Error bounds on the number of promoted electrons in AsH₂⁻

AsH₂⁻ lies in the yz plane, with z pointing from As along the bisector of its two equal bonds. It has As–H = 1.55 Å and ∠HAsH = 91°. Ĥ is the Coulomb Hamiltonian of 8 electrons (28 more are frozen) in 6 orbitals: 8a₁² 4b₂² 9a₁² 4b₁² of Hartree–Fock (RHF) in aug-cc-pVDZ, and the 2 virtual combinations closest to the STO-3G space. Its rounded integrals define a finite-basis problem, not the continuum one. Energies are in mEh, with totals counted from E(RHF) = −2235.320 Eh. The Fock levels are 8a₁ −546 (71% on As), 4b₂ −252 (61% on H), 9a₁ −166 (75% on As), 4b₁ −45 (100% on As), 5b₂ 552 (61% on As) and 10a₁ 644 (54% on As). Percentages are uncertified weights of orbitals on sets of like atoms and, below, of vectors in excitations i → a of the RHF determinant (only the largest are listed).

ψ is the lowest of 37 ¹A₁ states (in C₂v), and A is the number of promoted electrons, the total occupation of the orbitals that RHF leaves empty. Operators are projected on these states. Enclose ⟨A⟩ in ψ from the means E, a and standard deviations σ, Δ of Ĥ, A in trial states φ: the normalized Møller–Plesset wavefunctions through a given order. A sharp floor under the second level may be used. Bounds are rounded outwards. Widths are taken from the printed bounds; other table entries, intermediate steps and diagnostics use unrounded values.

As an exception, ratios quoted in the text come from the printed numbers. Bounds on sin θ are rounded up, and the worst-case cos θ down.

The one-electron matrix of A has the rounded eigenvalues 0 (×4), 1 (×2). Filling the unrounded ones from either end with 4 pairs gives A₋ = 0 ≤ A ≤ A₊ = 4. The determinant is an eigenstate of A, with Δ = 0, and its σ² = 189² is 23% 4b₂ 9a₁ → 5b₂ 10a₁, 16% 4b₂² → 5b₂² and 11% 4b₂² → 10a₁². The second ¹A₁ level (50% 9a₁ → 10a₁), rounded down, is β = 465. A verified Cholesky factorization of Ĥ − β plus a rank-one term proves that only ψ lies below it (this step needs the whole matrix, and is not timed below).

Write ψ = φ cos θ + χ sin θ, with χ ⊥ φ. Any admixture of levels above β adds to the spread of φ's energy, so (Temple, Eckart) tan θ ≤ σ/(β − E), which for order 1 is 66.24/(465 + 27.0): at worst, sin θ = 0.1335 and cos θ = 0.9910. If B ⪰ 0 has mean b in φ, Cauchy–Schwarz gives ⟨B⟩ ≥ ⟨ψ|B|φ⟩²/b ≥ (b cos θ − Δ sin θ)²/b for a positive bracket (Weinhold). Here a = 0.024 and Δ = 0.2166. For B = A the bracket is 0.024×0.9910 − 0.2166×0.1335 = −0.005, which adds nothing to A₋. For B = 4 − A the bracket is 3.976×0.9910 − 0.2166×0.1335 = 3.911, so ⟨A⟩ ≤ 4 − 3.911²/3.976 ≈ 0.16.

The same steps for each trial state, with the milliseconds taken to find it, give:
φ | dimension | ms | E | σ | a | Δ | sin θ ≤ | lower | upper
RHF | 1 | <0.1 | 0.0 | 189 | 0.000 | 0 | 0.376 | A₋ | 0.57
order 1 | 18 | <0.1 | −27.0 | 66.2 | 0.024 | 0.217 | 0.134 | A₋ | 0.16
order 2 | 37 | <0.1 | −30.4 | 26.2 | 0.042 | 0.288 | 0.0529 | 0.017 | 0.084
order 3 | 37 | <0.1 | −30.9 | 10.8 | 0.051 | 0.315 | 0.0218 | 0.037 | 0.067
order 4 | 37 | 0.1 | −31.0 | 4.52 | 0.054 | 0.325 | 0.00911 | 0.048 | 0.061
order 6 | 37 | 0.1 | −31.0 | 0.803 | 0.0556 | 0.331 | 0.00162 | 0.0544 | 0.0567
order 8 | 37 | 0.2 | −31.0 | 0.145 | 0.05579 | 0.331 | 0.000293 | 0.05559 | 0.05599

Every other configuration has A ≥ 1, so the RHF determinant has a weight of at least 0.94401 in ψ. The width at order 8 is 0.72% of 0.0558, the distance from RHF's 0 to the uncertified true 0.0558.

Diagonalization (uncertified) gives E₀ = −31.00 and ⟨A⟩ = 0.055820, and locates the slack. For some of the trial states, the table compares the bound on sin θ that an exact E₀ would allow with the true value, and then shows what the error χ is made of and how much it changes ⟨A⟩:
φ | E − E₀ | Eckart's √((E − E₀)/(β − E₀)) | true sin θ | χ | cosine of χ and (A − a)φ | linear term, sin 2θ ⟨χ, Aφ⟩ | ⟨A⟩ − a
order 1 | 4.0 | 0.091 | 0.063 | 89% doubles | 0.90 | 0.024 | 0.032
order 2 | 0.62 | 0.036 | 0.025 | 79% doubles | 0.85 | 0.012 | 0.013
order 3 | 0.10 | 0.015 | 0.010 | 69% doubles | 0.78 | 0.0050 | 0.0052
order 4 | 0.017 | 0.0059 | 0.0042 | 61% doubles | 0.70 | 0.0019 | 0.0020
order 6 | 0.00053 | 0.0011 | 0.00075 | 51% doubles | 0.52 | 0.00026 | 0.00026

At order 2, the bound on sin θ is 2.1 times the truth: it allows for an error only 496 above E₀, while the root-mean-square excitation is 1050.

With order 8's sin θ ≤ 0.000293, other observables are bounded too:
observable | range | RHF | a | Δ | lower | upper
dipole moment μ_z, Σqz over all charges q, about the centre of nuclear charge (in D) | [−17.2, 12] | −0.0602 | −0.0514 | 4.64 | −0.0542 | −0.0487
quadrupole moment Θ_xx, ½Σq(3x² − r²) over all charges q, about the centre of nuclear charge (in ea₀²) | [−13.7, 14.8] | −5.004 | −5.0526 | 3.60 | −5.0548 | −5.0505

Varying As–H, with new orbitals, order 8 gives:
As–H | β − E | σ | sin θ ≤ | range | a | Δ | lower | upper
1.30 Å | 648 | 0.0627 | 9.68×10⁻⁵ | [0, 4] | 0.032672 | 0.254 | 0.032622 | 0.032721
1.55 Å | 496 | 0.145 | 0.000293 | [0, 4] | 0.05579 | 0.331 | 0.05559 | 0.05599
1.80 Å | 381 | 0.280 | 0.000737 | [0, 4] | 0.0925 | 0.424 | 0.0918 | 0.0932
2.10 Å | 281 | 0.492 | 0.00175 | [0, 4] | 0.1504 | 0.535 | 0.1485 | 0.1524
2.50 Å | 193 | 0.739 | 0.00383 | [0, 4] | 0.232 | 0.650 | 0.227 | 0.238

So ⟨A⟩ rises at each step from 1.30 Å to 2.50 Å.